Covering a molecule with small reduced density matrices: 5 electrons in 5 orbitals of the thioformyl radical with its C–H bond stretched to 2.25 Å

The thioformyl radical (CHS, SMILES [CH]=S), with its C–H bond stretched from 1.08 to 2.25 Å. It lies in the xy plane. Bond lengths in Å: C–S 1.56. We keep 5 electrons in 5 localized ROHF/6-31G* orbitals of the doublet, and freeze the other 18. Filled in the mean field: 1 = sp(C), 2 = πz(C–S). Half filled: 3 = s(H). Empty: 4 = πz*(C–S), 5 = π*(C–S).

H = Σ h_pq E_pq + ½ Σ (pq|rs)(E_pq E_rs − δ_qr E_ps), where E_pq = a_p†a_q + b_p†b_q, and a and b annihilate up and down electrons. Our bounds are for this finite model, defined by these rounded integrals, with h_pq = h_qp, (pq|rs) = (qp|rs) = (rs|pq) and all others zero. All energies are in millihartree.
h11 = −2093, h22 = −1669, h33 = −1334, h44 = −1682, h55 = −1718, h13 = 46, h15 = 43, h24 = −231, h35 = 67
(11|11) = 641, (11|22) = 316, (11|33) = 268, (11|44) = 488, (11|55) = 490, (22|22) = 424, (22|33) = 174, (22|44) = 389, (22|55) = 361, (33|33) = 610, (33|44) = 213, (33|55) = 230, (44|44) = 497, (44|55) = 453, (55|55) = 498
(12|12) = 17, (13|13) = 16, (14|14) = 75, (15|15) = 74, (23|23) = 1, (24|24) = 99, (25|25) = 10, (34|34) = 2, (35|35) = 13, (45|45) = 22
(11|13) = −52, (11|15) = −10, (11|24) = 129, (11|35) = −18, (22|13) = −21, (22|15) = −3, (22|24) = −25, (22|35) = −21, (33|13) = 46, (33|15) = −22, (33|24) = 33, (33|35) = 57, (44|13) = −41, (44|15) = −7, (44|24) = 82, (44|35) = −21, (55|13) = −37, (55|15) = −9, (55|24) = 72, (55|35) = −23
(12|14) = 35, (12|23) = −2, (12|34) = −5, (12|45) = −1, (13|15) = −11, (13|24) = −14, (13|35) = 10, (14|23) = −5, (14|25) = −1, (14|34) = −12, (14|45) = −2, (15|24) = −2, (15|35) = −10, (23|25) = −1, (23|34) = 1, (24|35) = 1, (25|45) = 6, (34|45) = −2

We want to raise a lower bound on the energy E of the lowest doublet by treating small clusters of orbitals exactly. Which clusters should they be, and how much does it matter that they agree where they overlap? The variational 2-RDM (two-electron reduced density matrix) lower bound, or bootstrap, is a semidefinite program. Its unknowns are the one- and two-body moments (expectation values), and it minimizes ⟨H⟩ under conditions that the true state meets. The moments that it finds, the minimizer, need not be those of any state. They can be taken real, and averaged over spin rotations and the changes of orbitals' signs that leave H unchanged. For an open shell, averaging over rotations makes the program smaller but the bound weaker. We start with the sum rules ⟨N⟩ = 5, ⟨E_pq N⟩ = 5⟨E_pq⟩ and ⟨S²⟩ = ¾, and with ⟨O†O⟩ ≥ 0 for every O that removes two electrons (the P condition), adds two (Q) or moves one (G). At each step we try several further conditions, and keep the cheapest that gains at least nine tenths as much as the best.

For orbital 1, say, α1 = a1†a1, β1 = b1†b1, α1′ = 1 − α1, n1 = E11, m1 = 2 − n1, q1 = n1 − 1, S1 is its spin, and z1, s1 and d1 project on zero, single and double occupation. A configuration lists the number of electrons in each orbital. The upper bound comes from a trial state, here the lowest doublet eigenvector, at −5727.510. Its main configurations, with their weights rounded down, are 22100 94.8%, 20120 2.0%, 02102 1.0%, 02120 0.83%, 12101 0.53%, 21110 0.24%. Numbers are computed in floating point unless they are called proved. Proved bounds are rounded outwards. Unproved energies and gains can be off by 1 in their last digit, as we round them so that they add up. Working uses the printed numbers, an expectation value given without working uses the unrounded moments, and a 0 may be a small number rounded.

Step 1. P, Q and G give −5736.675, which leaves a gap of 9.165. We show a few of the moments, rounded, in units of 10⁻⁴. We mostly pick ones that differ a lot from the trial state's, or that a test below depends on.
moment | meaning | trial state | minimizer
n5 | electrons in π*(C–S) | 297 | 757
q3 | excess electrons in s(H) | 5 | −21
z1 | sp(C) empty | 195 | 340
m1m2 | holes in sp(C) times holes in πz(C–S) | 43 | 1032
m1q3 | holes in sp(C) times excess electrons in s(H) | 13 | 248
S1·S3 | spin correlation of sp(C) and s(H) | −31 | −231
E51² | a pair from sp(C) to π*(C–S) | −2036 | −2868
Against the trial state, the minimizer changes the terms of H that move no electrons by +16.43. Among the others, it saves most on moving a pair from sp(C) to π*(C–S) (−6.16), then an electron from πz(C–S) to πz*(C–S) (−3.72), then a pair from πz(C–S) to πz*(C–S) (−3.52).

Erdahl's T1 condition is ⟨O†O + OO†⟩ ≥ 0 for any sum O of products of three annihilators. The three-body terms cancel. T2 is like T1, but for products of a creator followed by two annihilators. The negative eigenvalues of the whole T1 matrix, over spin orbitals, add up to −3783 in those units, with most weight on products of the orbitals 135 (11%), 145 (10%), 134 (8%) and 245 (7%). Those of T2 add up to −17846, led by 1†24 (6%), 1†25 (5%), 1†13 (5%) and 2†14 (5%).

To find the numbered tests, we scan thousands of simple inequalities at the minimizer, and pick a few that it breaks, favouring short ones with a large estimated gain.

(1) W = S1·S3 − S1·S5 vanishes unless sp(C) has an unpaired electron. If only orbital 3 has one too, W ≥ −¾, and if only 5 has, W ≥ −¼. If both have, W is 0 in the quartet and ±½√3 in the doublets. So, rounding down, W ≥ −⅞ s1.
⟨⅞ s1 + S1·S3 − S1·S5⟩ = ⅞(146) + (−231) − 57 ≈ −160, which is impossible. The trial state gives 29.4.

(2) X = α3 + β3 − α1′ takes integer values, so X(X − 1) ≥ 0.
⟨½X(X − 1)⟩ = ⟨α1′ − α1′α3 − α1′β3 + α3β3⟩ = 413 − 345 − 191 + 53 = −70, which is impossible. The trial state gives 12.2.

We can ask that a few orbitals have a positive reduced density matrix, with only the electron numbers and spins that the other orbitals can complete. Its higher moments are new unknowns, shared with any other condition on those orbitals.
A condition's cost is its number of Lagrange multipliers: one for an equation or inequality, and r(r + 1)/2 for each spin block with r rows, which makes 1000 for P, Q and G. Its least eigenvalue is that of its matrix at the current minimizer, in the moments' units, with a row for each distinct product of operators. Its gain is the rise in the bound when we add it and solve again. A density matrix has a row for each allowed state. Higher moments are chosen to make the least eigenvalue as large as possible, even where kept conditions share them.
We rank the small sets of orbitals by an estimate of their gain, and try the leading ones and a few others.
condition | cost | least eigenvalue | gain
density matrix of {1,3} | 15 | −26 | 0.855
density matrix of {1,2,4} | 103 | −22 | 4.990
density matrix of {1,2,5} | 103 | −21 | 2.826
density matrix of {1,3,5} | 103 | −10 | 2.479
density matrix of {2,4,5} | 103 | −16 | 2.381
We keep the density matrix of {1,2,4}, and the gap falls to 4.175.

T2′ extends T2 by letting each of its two squares add its own single annihilators, on any of the same orbitals, to O. Braces limit O to some orbitals. Doublet or quartet limits O to that spin. Three-positivity is ⟨O†O⟩ ≥ 0 for every O with terms of degree one and three, with the three-body moments as new unknowns.
How much of that density matrix was needed? Each of these follows from it, and is tried in its place.
condition | cost | least eigenvalue | gain | part of its gain
T1 on {1,2,4} | 37 | −71 | 0.748 | 15%
quartet T2 on {1,2,4} | 45 | −148 | 1.379 | 28%
density matrices of {1,2}, {1,4} and {2,4} | 45 | −9.0 | 0.104 | 2%
T2′ on {1,2,4} | 606 | −286 | 4.619 | 93%
T1 on {1,2,4} plus T2′ on {1,2,4} | 643 | – | 4.619 | 93%
three-positivity on {1,2,4} | 1094 | −245 | 4.951 | 99%

Step 2.
moment | meaning | trial state | minimizer
d4 | πz*(C–S) doubly occupied | 298 | 343
S1·S3 | spin correlation of sp(C) and s(H) | −31 | −217
S3·S4 | spin correlation of s(H) and πz*(C–S) | 0 | 87
E31 | an electron from sp(C) to s(H) | 314 | 544
E51² | a pair from sp(C) to π*(C–S) | −2036 | −2368

(3) X = α1′ + β3 + α4 − β1′ − β4 takes integer values, so X(X − 1) ≥ 0.
⟨½X(X − 1)⟩ = ⟨β1′ + β4 − α1′β1′ + α1′β3 − β1′β3 + α1′α4 − β1′α4 − α1′β4 + β1′β4 + β3α4 − β3β4 − α4β4⟩ = 280 + 384 − 246 + 71 − 215 + 146 − 150 − 150 + 146 + 164 − 222 − 343 = −135, which is impossible. The trial state gives 39.

(4) The spin of s(H) can couple to πz*(C–S) only while that holds one electron, and S3·S4 is −¾ in a singlet and ¼ in a triplet. So S3·S4 ≤ ¼ s4.
⟨¼ s4 − S3·S4⟩ = ¼(83) − 87 ≈ −66, which is impossible. The trial state gives 10.7.

An independent density matrix keeps its higher moments to itself, which matters only if it has two or more orbitals in common with another.
condition | cost | least eigenvalue | gain if independent | gain
density matrix of {3,4} | 15 | −33 | – | 0.105
density matrix of {1,2,3} | 103 | −7.7 | 0.434 | 0.538
density matrix of {1,2,5} | 103 | −3.7 | 0.188 | 0.417
density matrix of {1,3,4} | 103 | −11 | 0.660 | 0.889
density matrix of {1,3,5} | 103 | −8.7 | – | 0.828
density matrix of {3,4,5} | 103 | −8.4 | – | 0.253
We keep the density matrix of {1,3,4}, and the gap falls to 3.286.

Step 3.
moment | meaning | trial state | minimizer
d4 | πz*(C–S) doubly occupied | 298 | 317
S2·S3 | spin correlation of πz(C–S) and s(H) | −3 | 97
S3·S5 | spin correlation of s(H) and π*(C–S) | −29 | −169
S4·S5 | spin correlation of πz*(C–S) and π*(C–S) | 1 | 44
E51² | a pair from sp(C) to π*(C–S) | −2036 | −2337

The negative eigenvalues of T1 add up to −955, led by 234 (14%), 145 (11%), 135 (10%) and 245 (9%). Those of T2 add up to −3779, led by 5†35 (8%), 2†23 (6%), 4†15 (5%) and 3†15 (4%).

(5) The spin of π*(C–S) can couple to πz*(C–S) only while that holds one electron. So S4·S5 ≤ ¼ s4.
⟨¼ s4 − S4·S5⟩ = ¼(100) − 44 = −19, which is impossible. The trial state gives 9.7.

condition | cost | least eigenvalue | gain if independent | gain
density matrix of {4,5} | 15 | −9.7 | – | 0.060
density matrix of {1,2,3} | 103 | −8.1 | 0.045 | 0.082
density matrix of {1,3,5} | 103 | −4.8 | 0.616 | 0.726
density matrix of {1,4,5} | 103 | −2.8 | 0.165 | 0.500
density matrix of {2,4,5} | 103 | −4.4 | 0.216 | 0.237
density matrix of {3,4,5} | 103 | −5.4 | 0.298 | 0.318
The last addition has cut the gain of the density matrix of {1,2,3} from 0.538 to 0.082. We keep the density matrix of {1,3,5}, and the gap falls to 2.560.

Step 4.
moment | meaning | trial state | minimizer
m2n5 | holes in πz(C–S) times electrons in π*(C–S) | 35 | 214
n4n5 | electrons in πz*(C–S) times electrons in π*(C–S) | 32 | 210
S4·S5 | spin correlation of πz*(C–S) and π*(C–S) | 1 | 46
E42 | an electron from πz(C–S) to πz*(C–S) | 619 | 585
E31E42 | electrons from sp(C) to s(H) and from πz(C–S) to πz*(C–S) | 376 | 1125
Against the trial state, the minimizer changes the terms of H that move no electrons by +5.27. Among the others, it saves most on moving two electrons from sp(C) and πz(C–S) to s(H) and πz*(C–S) (−2.15), then an electron from πz(C–S) to πz*(C–S) (−1.87), then a pair from sp(C) to π*(C–S) (−1.54).

(6) This tests the spins and occupations of πz(C–S), πz*(C–S) and π*(C–S) with the T1 operators u = a2a4b5 and v = a2b4a5, writing (u,v) for ⟨u†v + vu†⟩.
(u,u) = ⟨α2α4β5 + α2′α4′β5′⟩ = ⟨α2′ − α2′α4 − α2′β5 + α4β5⟩ = 283 − 271 − 54 + 37 = −5, which is already impossible
(v,v) = ⟨α2β4α5 + α2′β4′α5′⟩ = ⟨α2′ − α2′β4 − α2′α5 + β4α5⟩ = 283 − 234 − 53 + 37 = 33
(u,v) = ⟨−a4†b5†b4a5⟩ = 31
For O = 2u − v, (O,O) = 4(−5) + 33 − 4(31) = −111, which is impossible. The trial state gives 23.8.

condition | cost | least eigenvalue | gain if independent | gain
density matrix of {1,4,5} | 103 | −2.9 | 0.154 | 0.586
density matrix of {2,3,4} | 103 | −2.1 | 0.096 | 0.122
density matrix of {2,4,5} | 103 | −4.2 | 0.387 | 0.389
density matrix of {3,4,5} | 103 | −3.7 | 0.085 | 0.105
The last addition has raised the gain of the density matrix of {2,4,5} from 0.237 to 0.389. We keep the density matrix of {1,4,5}, and the gap falls to 1.974.

Step 5.
moment | meaning | trial state | minimizer
n5 | electrons in π*(C–S) | 297 | 376
n4n5 | electrons in πz*(C–S) times electrons in π*(C–S) | 32 | 137
S1·S2 | spin correlation of sp(C) and πz(C–S) | −8 | −44
E42 | an electron from πz(C–S) to πz*(C–S) | 619 | 581
E31E42 | electrons from sp(C) to s(H) and from πz(C–S) to πz*(C–S) | 376 | 983

The negative eigenvalues of T1 add up to −440, led by 334 (14%), 125 (13%), 245 (13%) and 145 (9%). Those of T2 add up to −1927, led by 1†13 (5%), 4†34 (5%), 4†24 (5%) and 2†24 (4%).

condition | cost | least eigenvalue | gain if independent | gain
density matrix of {1,2,5} | 103 | −1.3 | 0.028 | 0.030
density matrix of {2,3,4} | 103 | −1.6 | 0.071 | 0.097
density matrix of {2,4,5} | 103 | −2.2 | 0.098 | 0.106
We keep the density matrix of {2,4,5}, and the gap falls to 1.868.

These five additions cost 515. Leaving out each addition in turn would lose 0.750, 0.634, 0.825, 0.303 and 0.106. For comparison, P, Q and G would leave 1.607 with the density matrices of all triples at a cost of 1030, or 1.468 with all of T1 at a cost of 875, or 0.247 with all of T2′ at a cost of 10455.

For the member of the multiplet with Sz = S, which S₊ annihilates, instead of the average over rotations, P, Q and G alone would cost 2795 and leave an energy gap of 4.999.

For the conditions that we kept, the Lagrange multipliers write H as a constant plus terms with nonnegative expectation values (a sum-of-squares certificate, too long to print). Rounding them and the trial state, checking in exact arithmetic and rounding the result outwards proves −5729.378 ≤ E ≤ −5727.509.
Evaluating the certificate in the trial state shows where the remaining gap is, rounded so as to add up: 0.065 in P, 0.355 in Q, 0.593 in G, 0.265 in the density matrix of {1,2,4}, 0.307 in the density matrix of {1,3,4}, 0.133 in the density matrix of {1,3,5}, 0.100 in the density matrix of {1,4,5} and 0.050 in the density matrix of {2,4,5}.